5 fermions (4 up, 1 down) with Coulomb, linear and harmonic forces in 3D

In the 3D continuum (ħ = 1), 5 fermions (4 up, 1 down) have H = Σ pᵢ²/2 + Σ (−1/rᵢⱼ + rᵢⱼ + rᵢⱼ²), with 10 pairs. Bound the lowest energy E at zero total momentum.

Final and intermediate bounds are rounded outwards (lower ones down, upper ones up), with their coefficients rounded in the safe direction. Gaps come from the printed numbers.

1. Hall and Post's identity. At zero total momentum Σ pᵢ² = Σ (pᵢ − pⱼ)²/5, so H is 2/5 of a sum over pairs of h = −∇² − 5/(2r) + 5r/2 + 5r²/2. Total spin at least 3/2 makes at least 3·5·3/8 + 15/8 = 15/2 of the 10 pairs triplets on average, and those are odd in r. Odd levels lie higher, so that least number is the worst case.

2. A Coulomb envelope. Positive powers of r are convex in 1/r, so they lie above their tangents, and −∇² − g/r ≥ −g²/(2ℓ + 2)² at angular momentum ℓ.
Touching at r = 0.5, h ≥ −∇² + 4.375 − 3.75/r ≥ 4.375 − 3.75²/4 ≥ 0.859 for even pairs.
Touching at r = 0.93, h ≥ −∇² + 11.13675 − 8.684035/r ≥ 11.13675 − 8.684035²/16 ≥ 6.423 for odd pairs.
So E ≥ 0.859 + 3·6.423 ≥ 20.12.

3. Local energies. If φu > 0 and Q = r(h − ε)(φu)/φ ≥ 0, then h ≥ ε at that angular momentum, by Barta's inequality. The polynomial u is the series solution of Q = 0, cut off and rounded down.
Even pairs are lowest at ℓ = 0.
ε = 2.18, φ = exp(−1.6r − 0.63r²): Q = −ru″ − (2 − 3.2r − 2.52r²)u′ + (0.7 − 0.96r − 1.532r² + 0.9124r³)u.
Then u = 1 + 0.35r gives Q ≥ 0.405r − 0.986r² + 0.376r³ + 0.319r⁴ ≥ r(r − 0.70)²(0.822 + 0.319r), term by term.
ε = 2.243, φ = exp(−2r − 0.63r²): Q = −ru″ − (2 − 4r − 2.52r²)u′ + (1.5 − 2.463r − 2.54r² + 0.9124r³)u.
Then u = 1 + 0.75r + 0.277r² gives Q ≥ 0.1342r² − 0.2788r³ − 0.01928r⁴ + 0.2527r⁵ ≥ r²(r − 0.64)²(0.304 + 0.2527r), term by term.
Odd pairs are lowest at ℓ = 1.
ε = 7.84, φ = r·exp(−1.4r − 0.63r²): Q = −ru″ − (4 − 2.8r − 2.52r²)u′ + (3.1 − 3.5r − 1.028r² + 0.9124r³)u.
Then u = 1 + 0.77r gives Q ≥ 0.02 + 1.04r − 1.79r² + 0.120r³ + 0.702r⁴ ≥ r(r − 0.87)²(1.34 + 0.702r), term by term.
ε = 7.96, φ = r·exp(−1.8r − 0.63r²): Q = −ru″ − (4 − 3.6r − 2.52r²)u′ + (4.7 − 4.9r − 2.036r² + 0.9124r³)u.
Then u = 1 + 1.17r + 0.481r² gives Q ≥ 0.02 + 0.001r + 0.9033r² − 1.403r³ + 0.08819r⁴ + 0.4388r⁵ ≥ r²(r − 0.97)²(0.939 + 0.4388r), term by term.
ε = 7.99, φ = r·exp(−2.1r − 0.63r²): Q = −ru″ − (4 − 4.2r − 2.52r²)u′ + (5.9 − 6.1r − 2.792r² + 0.9124r³)u.
Then u = 1 + 1.47r + 0.874r² + 0.246r³ gives Q ≥ 0.02 + 0.007r + 0.0156r² + 0.4327r³ − 0.7399r⁴ + 0.1106r⁵ + 0.2244r⁶ ≥ r³(r − 0.90)²(0.514 + 0.2244r), term by term.
The first polynomials give E ≥ 2.18 + 3·7.84 = 25.7, and the last E ≥ 2.243 + 3·7.99 ≥ 26.21.

4. A trial state. Fill the unit oscillator's orbitals, labelled by Cartesian quanta: (0,0,0) (1,0,0) (0,1,0) (0,0,1) for spin up; (0,0,0) for spin down. The pair distribution follows from the form factors ⟨a|e^(ik·r)|b⟩, quoted without e^(−x/2), where x = k²/2. Each mode contributes the Laguerre polynomial Lₙ(y) on the diagonal, and the squared modulus (m!/n!)y^(n−m)[Lₘ^(n−m)(y)]² between m < n quanta, with y half the square of that component of k. The squared form factors between different orbitals average to x/3 for (0,0,0)(1,0,0), (0,0,0)(0,1,0), (0,0,0)(0,0,1); x²/15 for (1,0,0)(0,1,0), (1,0,0)(0,0,1), (0,1,0)(0,0,1).
Averaged over directions, the square of the diagonal form factors' sum is 25 − 10x + x².
Exchange removes the sum of all squared moduli, 4 + x² (spin up) and 1 (spin down).
Halving the rest, Σ⟨e^(ik·rᵢⱼ)⟩ = (10 − 5x)e^(−x). By Fourier transformation, xʲe^(−x) adds to ⟨rˢ⟩ the Gaussian's value times (−s/2)(1 − s/2)…(j − 1 − s/2).
In Σ⟨1/rᵢⱼ⟩ the powers of x count as 1, 1/2 times √(2/π), which gives (10 − 5/2)·√(2/π) ≥ 5.9841.
In Σ⟨rᵢⱼ⟩ the powers of x count as 1, −1/2 times 2√(2/π), which gives (10 + 5/2)·2√(2/π) ≤ 19.948.
In Σ⟨rᵢⱼ²⟩ the powers of x count as 1, −1 times 3, which gives (10 + 5)·3 = 45.
No particle can lose a quantum, so the centre of mass is in its ground state, and the relative motion has the oscillator energy 3 + 6 = 9, half of it kinetic.

5. The upper bound. Stretching that state by t gives ⟨H⟩ ≤ 9/(2t²) − 5.9841/t + 19.948t + 45t². At t = 0.47, E ≤ 26.96.

Result: 26.21 ≤ E ≤ 26.96. Relative to the trial state's kinetic energy, (9/2)/0.47² ≈ 20.4, the gaps are 33.5% (Coulomb envelope), 6.2% (first polynomial) and 3.7% (last polynomial). The pair's numerical solution, which guided each ε, would give 26.41 (uncertified).